The mixture A₆B in a one-dimensional trap, with contact forces

Six bosons A of mass 2 and one particle B of mass 3 move in ℝ, each with p²/2m + ½mx² (ħ = ω = 1). A pair at distance r has V = 0.1δ(r) for AA and V = 0.1δ(r) for AB. E is the ground-state energy.

Bounds, including those on the pairs' levels, are rounded outwards (lower ones down, upper ones up). The gap and its percentage come from the printed numbers.

The total mass is 12 + 3 = 15. Post's identity makes H − 1/2 a sum of pair terms ½wp² + ½kr² + V, with k = mm′/15 and w = (m + m′)²/(15mm′). For gδ(r) the lowest level is η√(wk), where 2Γ(¾ − η/2)/Γ(¼ − η/2) = −γ and γ = g/(w³k)^¼.
pair | number | k | w | √(wk) | γ | η | level ≥
AA | 15 | 4/15 | 4/15 | 0.2667 | 0.3750 | 0.6834 | 0.1822
AB | 6 | 2/5 | 5/18 | 0.3333 | 0.3286 | 0.6635 | 0.2211
So E ≥ 0.5 + 15 × 0.1822 + 6 × 0.2211 = 4.5596.

The internal kinetic energy of A₆ can be reshared, since any normalized mix of pᵢ − P/N, pⱼ − P′/N′ and two species' relative momentum is conjugate to r, with P and P′ their total momenta. A share s from N bosons of total mass M gives like pairs w = 4s/M, and n unlike pairs √w = Σ√(s(N − 1)²/Mn) + √((M + M′)²/15MM′n). A gives 0.8 (was 4/5) to AA and 0.2 (was 1/5) to AB (5 ms to optimize).
pair | w, rounded down | √(wk) | γ | η | level ≥
AA | 0.8 × 1/3 ≥ 0.26666 | 0.2667 | 0.3750 | 0.6834 | 0.1822
AB | [√(0.2 × 25/72) + √(5/72)]² ≥ 0.27777 | 0.3333 | 0.3286 | 0.6635 | 0.2211
Now E ≥ 0.5 + 15 × 0.1822 + 6 × 0.2211 = 4.5596.

From above take exp(−½Σar²), with a = 0.22 for AA and 0.34 for AB. A pair has ⟨r²⟩ = (1/2)R and ⟨δ⟩ = 1/√(πR), where R is its resistance in a network of conductances a. Modes within A have stiffness 6 × 0.22 + 1 × 0.34 = 1.66. Energies are rounded up.
pair | R | (1/4)a(1/m + 1/m′) | (1/4)kR | ⟨V⟩ | all such pairs
AA | 2/1.66 ≈ 1.20482 | 0.05500 | 0.08033 | 0.05141 | 2.80110
AB | (5/6)/1.66 + 1/2.040 ≈ 0.992204 | 0.07084 | 0.09923 | 0.05665 | 1.36032
With the centre of mass, E ≤ 4.6615.

So 4.5596 ≤ E ≤ 4.6615. The gap 0.1019 is 9.2% of the trial state's Σ|⟨V⟩| = 1.11, and resharing gained nothing. Gaussians of the unrounded widths overshoot the reshared levels by totals of 0.0731 for AA and 0.0286 for AB, leaving 0.0002 for the trial state's extra kinetic energy and rounding.

Changing only AB gives:
V for AB | A's share to AB | Post | reshared | upper
−0.1δ(r) | 0.32 | 3.810 | 3.837 | 3.949
0.05δ(r) | 0.21 | 4.406 | 4.406 | 4.490
0.2δ(r) | 0.21 | 4.812 | 4.812 | 4.993